Weighted cluster bounds for the t–J–V model on the Lieb lattice at n = 1/2

Spin-½ electrons move on an infinite two-dimensional lattice with sites A, B and C in each cell, and the operators c are projected so that no site is doubly occupied. Each cell's bonds, with the far end's cell offset in brackets, are A–B, A–C, B–A(1,0), C–A(0,1). Coordination numbers are 4 for A, and 2 for B and C.

  H = Σ_bonds [−t T_ij + V n_i n_j + J(S_i·S_j − (1/4) n_i n_j)],

with T_ij = Σ_σ (c†_iσ c_jσ + h.c.), n_i = n_i↑ + n_i↓ and S_i the spin at i. Here t = 1, V = 0.5 and J = 0.4. There are n = 1/2 electrons per site, or 3/2 per cell, and e is the ground-state energy per site. How well do clusters of 2 to 10 sites bound e from below?

Bounds are rounded outwards (lower ones down, upper ones up). Unless stated otherwise, gaps and percentages come from the printed numbers.

Single bonds. First write H as a sum of two-site operators h.
  4 per cell (1 = A, 2 = B): h = −T_12 + 0.4 S_1·S_2 + 0.4 n_1 n_2. With N = 0 to 2 electrons the lowest levels are 0, −1 and 0.1.
The minima add, so e ≥ 4 × (−1)/3 ≥ −1.3334.

Upper bounds come from trial states. Uncorrelated sites, filled at random, have energy 2/15. A Fermi sea with one fixed spin direction on each site (a net spin of 0.25 per site) gives e ≤ −0.5180. Separate strips holding 15/16 of the bonds, in matrix-product states of bond dimension 120, give e ≤ −0.5877. A gap is the distance from a lower bound to −0.5877, relative to the energy 2/15 + 0.5877 ≈ 0.7210 gained over the uncorrelated sites.

Anderson's clusters. Averaging a ground state over the lattice's symmetries keeps its energy and gives equivalent terms equal means. The equivalent sites are B ~ C. So if a cluster operator h has the same total coefficient, for each type of term, as one cell of H − μ Σ n_i, then 3e − 1.5μ = ⟨h⟩, which is at least the lowest level λ of h over all sectors of particle number and Sᶻ. Each bound has its own best μ, and a cluster's means refer to a mixture of the lowest states of h with the right density. The table gives the lower bound on e when each total is shared equally, and when the shares are optimized. Sites are named by position, so B10 is site B of cell (1,0).
row | sites | shape | bonds | largest sector | equal weights | optimized | gap | seconds
(a) | A00 B00 C00 | path | 2 | 6 | −0.9265 | −0.9265 | 47% | <0.1
(b) | A00 B00 A10 | path | 2 | 6 | −0.9270 | −0.9270 | 47% | <0.1
(c) | B01 C10 A11 B11 | star | 3 | 12 | −0.8667 | −0.8667 | 39% | <0.1
(d) | A00 B00 C00 A01 | path | 3 | 12 | −0.9808 | −0.9263 | 47% | <0.1
(e) | B01 C10 A11 B11 C11 | star | 4 | 30 | −0.7316 | −0.7316 | 20% | <0.1
(f) | A01 B01 C10 A11 B11 C11 | tree | 5 | 90 | −0.8097 | −0.7109 | 17% | 0.1
(g) | B00 B01 A10 B10 C10 A11 B11 | tree | 6 | 210 | −0.7951 | −0.7724 | 26% | 0.1
(h) | A01 B01 A10 C10 A11 B11 C11 | tree | 6 | 210 | −0.8149 | −0.7016 | 16% | 0.3
(i) | A00 B00 C00 A01 B01 A10 C10 A11 | 8-ring | 8 | 560 | −0.8174 | −0.8174 | 32% | <0.1
(j) | A01 B01 A10 C10 A11 B11 C11 A12 | tree | 7 | 560 | −0.8495 | −0.6954 | 15% | 0.4
(k) | A00 B00 C00 A01 B01 C01 A10 C10 A11 | 8-ring, one dangling site | 9 | 1680 | −0.7871 | −0.7611 | 24% | 1
(l) | A01 B01 A10 C10 A11 B11 C11 A12 A21 | tree | 8 | 1680 | −0.8343 | −0.6908 | 14% | 0.7
(m) | A01 B01 C01 A02 B02 C10 A11 B11 C11 A12 | 8-ring, two dangling sites | 10 | 4200 | −0.7716 | −0.7010 | 16% | 4
With equal weights (d), (f), (g), (h), (i), (j), (k), (l) and (m) each lose to some smaller cluster. Optimized, (f) with 6 sites beats every equal-weight row. At equal size, optimized (j) beats (i) and (l) beats (k) despite having fewer bonds.

Number the sites as listed, from 1. Row (d) has bonds 12 13 34. Its optimized weights, at μ = 0, round to
  h = −0.92 T_12 − 1.92 T_13 − 1.16 T_34 + 0.64 S_1·S_2 + 0.39 S_1·S_3 + 0.57 S_3·S_4 + 0.39 n_1 n_2 + 0.73 n_1 n_3 + 0.48 n_3 n_4 − 0.08 n_1 + 0.08 n_4 + 0.14 n_2 − 0.14 n_3.
With 0, 1, 2, … electrons the lowest levels are about 0.00, −2.46, −2.779, −2.12, 0.67. The proved minimum gives e ≥ −2.7789/3 = −0.9263.

Row (f) has bonds 12 24 34 45 46. Its optimized weights, at μ = 0.55, round to
  h = −0.31 T_12 − 1.12 T_24 − 2.57(T_34 + T_45 + T_46)/3 + 0.72 S_1·S_2 + 0.84 S_2·S_4 + 0.04(S_3·S_4 + S_4·S_5 + S_4·S_6)/3 + 0.42 n_2 n_4 + 1.18(n_3 n_4 + n_4 n_5 + n_4 n_6)/3 + 0.16 n_1 − 0.71 n_4 + 0.02 n_2 − 1.12(n_3 + n_5 + n_6)/3.
The levels are about 0.00, −2.36, −2.956, −2.958, −2.958, −2.962, −0.84. The proved minimum gives e ≥ [−2.9617 + 0.55 × 1.5]/3 ≥ −0.7123. A separate certificate, not shown, has less rounded coefficients, and its own minimum over all particle numbers gives −0.7109.

Row (l) has bonds 12 25 34 45 56 57 69 78. In its certificate, at μ = 0.34, h is the sum over rows of the coefficient times the average of the operators.
operators | equal share | mean at equal shares (uncertified) | optimized coefficient, rounded
T_ij, total −4:
  T_12, T_34, T_69, T_78 | 1/2 | 0.87 | −0.56
  T_25, T_45, T_56, T_57 | 1/2 | 0.43 | −3.44
S_i·S_j, total 1.6:
  S_1·S_2, S_3·S_4, S_6·S_9, S_7·S_8 | 1/2 | −0.01 | 1.12
  S_2·S_5, S_4·S_5, S_5·S_6, S_5·S_7 | 1/2 | −0.04 | 0.48
n_i n_j, total 1.6:
  n_1 n_2, n_3 n_4, n_6 n_9, n_7 n_8 | 1/2 | 0.04 | 0.01
  n_2 n_5, n_4 n_5, n_5 n_6, n_5 n_7 | 1/2 | 0.15 | 1.59
n_i on A, total −0.34:
  n_1, n_3, n_8, n_9 | 4/5 | 0.41 | 0.3
  n_5 | 1/5 | 0.36 | −0.64
The terms that leave no choice add −0.68(n_2 + n_4 + n_6 + n_7)/4.
The levels are about 0.00, −2.14, −2.580, −2.581, −2.582, −2.583, −2.554, −2.535, −2.53, −0.30. The proved minimum gives e ≥ [−2.5827 + 0.34 × 1.5]/3 = −0.6909. A separate certificate with less rounded coefficients gives −0.6908. Equal weights let ⟨T_12⟩ exceed ⟨T_25⟩ by 0.44, and the optimum brings both to about 0.56.

Reweighting (l) gains 0.1435, or 58% of its gap at equal weights. By the unrounded bounds of separate runs, reweighting only T_ij gives 93% of that gain, only n_i n_j gives 14%, only S_i·S_j gives 3% and only n_i gives 1%. Reweighting all but T_ij gives 76%, all but n_i n_j gives 99%, all but S_i·S_j gives 99% and all but n_i gives 97%.

The gap 0.1031 of (l) splits among the terms of H by the difference of their uncertified means:
term | coefficient per site | mean in the bound | in the best trial state | part of the gap
T_ij | −4/3 | 0.564 | 0.491 | 0.097
S_i·S_j | 8/15 | −0.064 | −0.054 | 0.005
n_i n_j | 8/15 | 0.178 | 0.180 | 0.001

Result: −0.6908 ≤ e ≤ −0.5877, a gap of 14%. The lower bound comes from the separate certificate for row (l). The best mean-field energy found, −0.5180, is too high by 0.0697 to 0.1728.